A rational local energy for a sum of exponentials

(a) A particle in three dimensions has H = −∇² + V with V = −12e^(−r) − e^(−3r) (ħ²/2m = 1). E₀ is its lowest energy. Bound E₀ by Barta's inequality, with a polynomial factor in the positive function, and by a trial state.
(b) As in (a), with V = −12e^(−r) − 10e^(−3r).
(c) As in (a), with V = −12e^(−r) − 16e^(−3r).

Bounds are rounded outwards (lower ones down, upper ones up). Gaps and percentages come from the rounded numbers as printed.

(a) The ground state has no node, so work among s states. On u = rψ, with u(0) = 0, H acts as −u″ + Vu. Put z = 1 − e^(−r) ∈ (0, 1), so that z′ = 1 − z and V = −13 + 15z − 3z² + z³.

If u > 0 and U = Hu/u, the energy of any gu is ∫u²(g′² + Ug²), so E₀ ≥ inf U.

Take u = φ = z e^(−r). Then
  u′/φ = 1/z − 2
  u″/φ = 4 − 3/z
  U = 3/z − 17 + 15z − 3z² + z³
  z(U + 25/6) = 3 − 77z/6 + 15z² − 3z³ + z⁴ = (z − 1/2)²[(z − 1)² + 29/3] + (25/12)(z − 2/5)² ≥ 0
so E₀ ≥ −25/6 > −4.167.

Take u = (1 + 2z)φ with φ = z e^(−3r/2). Then
  u′/φ = 1/z + 3/2 − 7z
  u″/φ = 49z/2 − 71/4
  U = (19/4 − 71z/2 + 27z² − 5z³ + 2z⁴)/(1 + 2z)
  (1 + 2z)(U + 7/2) = 33/4 − 57z/2 + 27z² − 5z³ + 2z⁴ = (z − 1/2)²[2(z − 3/4)² + 69/16] + (289/16)(z − 21/34)² ≥ 0
so E₀ ≥ −7/2 = −3.5.

Upper bound, from the last function. Averaging over the normalized φ², ⟨zⁿ⁺¹⟩/⟨zⁿ⟩ = (n + 3)/(n + 6), so ⟨1/z²⟩ = 10, ⟨1/z⟩ = 5/2, ⟨z⟩ = 1/2, ⟨z²⟩ = 2/7, ⟨z³⟩ = 5/28, ⟨z⁴⟩ = 5/42 and ⟨z⁵⟩ = 1/12. Then
  norm = ⟨1 + 4z + 4z²⟩ = 1 + 2 + 8/7 = 29/7
  kinetic = ⟨1/z² + 3/z − 47/4 − 21z + 49z²⟩ = 10 + 15/2 − 47/4 − 21/2 + 14 = 37/4
  potential = ⟨−13 − 37z + 5z² + 49z³ − 8z⁴ + 4z⁵⟩ = −13 − 37/2 + 10/7 + 35/4 − 20/21 + 1/3 = −1843/84
and E₀ ≤ (37/4 − 1843/84)/(29/7) = −533/174 < −3.063.

So −3.500 ≤ E₀ ≤ −3.063, a gap of 14% of the binding energy. Numerically (uncertified) E₀ ≈ −3.0875. On the same scale the lower bounds −4.167 and −3.500 miss it by 35% and 13%, and the upper by 0.79%.

(b) Put z = 1 − e^(−r) ∈ (0, 1), so that z′ = 1 − z and V = −22 + 42z − 30z² + 10z³.

Take u = φ = z e^(−3r/2). Then
  u′/φ = 1/z − 5/2
  u″/φ = 25/4 − 4/z
  U = 4/z − 113/4 + 42z − 30z² + 10z³
  z(U + 23/4) = 4 − 45z/2 + 42z² − 30z³ + 10z⁴ = (z − 1/2)²[10(z − 1)² + 3/2] + 8(z − 3/8)² ≥ 0
so E₀ ≥ −23/4 = −5.75.

Take u = (1 + 7z/3)φ with φ = z e^(−11r/6). Then
  u′/φ = 1/z + 11/6 − 161z/18
  u″/φ = 3703z/108 − 277/12
  U = (13/12 − 4711z/108 + 68z² − 60z³ + 70z⁴/3)/(1 + 7z/3)
  (3 + 7z)(U + 73/16) = 271/16 − 14245z/144 + 204z² − 180z³ + 70z⁴ = (z − 1/2)²[70(z − 11/14)² + 9/7] + 32(z − 5/12)² + (37/144)(1 − z) ≥ 0
so E₀ ≥ −73/16 > −4.57.

Upper bound. The mean energy of any trial state is at least E₀. The state u = z e^(−ar) has ⟨zⁿ⁺¹⟩/⟨zⁿ⟩ = (n + 3)/(2a + n + 3), and kinetic energy a(a + 1). So ⟨H⟩ = a(a + 1) − 22 + 126/(2a + 3) − 180/((a + 2)(2a + 3)) + 300/((a + 2)(2a + 3)(2a + 5)), which has a minimum near a = 1.29, and a = 3/2 gives E₀ ≤ 15/4 − 22 + 21 − 60/7 + 25/14 = −113/28 < −4.03.

So −4.57 ≤ E₀ ≤ −4.03, a gap of 13% of the binding energy. Numerically (uncertified) E₀ ≈ −4.295. On the same scale the lower bounds −5.75 and −4.57 miss it by 34% and 6.4%, and the upper by 6.2%.

(c) Put z = 1 − e^(−r) ∈ (0, 1), so that z′ = 1 − z and V = −28 + 60z − 48z² + 16z³.

Take u = φ = z e^(−2r). Then
  u′/φ = 1/z − 3
  u″/φ = 9 − 5/z
  U = 5/z − 37 + 60z − 48z² + 16z³
  z(U + 36/5) = 5 − 149z/5 + 60z² − 48z³ + 16z⁴ = 16(z² − 3z/2 + 9/20)² + (48/5)(z − 41/96)² + 43/4800 ≥ 0
so E₀ ≥ −36/5 = −7.2.

Take u = (1 + 11z/4)φ with φ = z e^(−9r/4). Then
  u′/φ = 1/z + 9/4 − 187z/16
  u″/φ = 3179z/64 − 491/16
  U = (43/16 − 4267z/64 + 117z² − 116z³ + 44z⁴)/(1 + 11z/4)
  (4 + 11z)(U + 89/16) = 33 − 411z/2 + 468z² − 464z³ + 176z⁴ = (z − 1/2)²[176(z − 9/11)² + 525/44] + (25/4)(z − 3/10)² ≥ 0
so E₀ ≥ −89/16 = −5.5625.

Upper bound. The state u = z e^(−ar) has ⟨zⁿ⁺¹⟩/⟨zⁿ⟩ = (n + 3)/(2a + n + 3), and kinetic energy a(a + 1). So ⟨H⟩ = a(a + 1) − 28 + 180/(2a + 3) − 288/((a + 2)(2a + 3)) + 480/((a + 2)(2a + 3)(2a + 5)), which has a minimum near a = 1.50, and a = 3/2 gives E₀ ≤ 15/4 − 28 + 30 − 96/7 + 20/7 = −143/28 < −5.1071.

A more flexible state does better. Take u = (1 + 7z/2)φ with φ = z e^(−9r/4), so that u′/φ = 1/z + 15/4 − 119z/8. Averaging over the normalized φ², ⟨zⁿ⁺¹⟩/⟨zⁿ⟩ = 2(n + 3)/(2n + 15), so ⟨1/z²⟩ = 143/8, ⟨1/z⟩ = 13/4, ⟨z⟩ = 2/5, ⟨z²⟩ = 16/85, ⟨z³⟩ = 32/323, ⟨z⁴⟩ = 128/2261 and ⟨z⁵⟩ = 256/7429. Then
  norm = ⟨1 + 7z + 49z²/4⟩ = 1 + 14/5 + 196/85 = 519/85
  kinetic = ⟨1/z² + 15/(2z) − 251/16 − 1785z/16 + 14161z²/64⟩ = 143/8 + 195/8 − 251/16 − 357/8 + 833/20 = 1887/80
  potential = ⟨−28 − 136z + 29z² + 415z³ − 476z⁴ + 196z⁵⟩ = −28 − 272/5 + 464/85 + 13280/323 − 512/19 + 50176/7429 = −416172/7429
and E₀ ≤ (1887/80 − 416172/7429)/(519/85) < −5.3116.

So −5.5625 ≤ E₀ ≤ −5.3116, a gap of 4.7% of the binding energy. Numerically (uncertified) E₀ ≈ −5.31317. On the same scale the lower bounds −7.2000 and −5.5625 miss it by 36% and 4.7%, and the upper bounds −5.1071 and −5.3116 by 3.9% and 0.030%.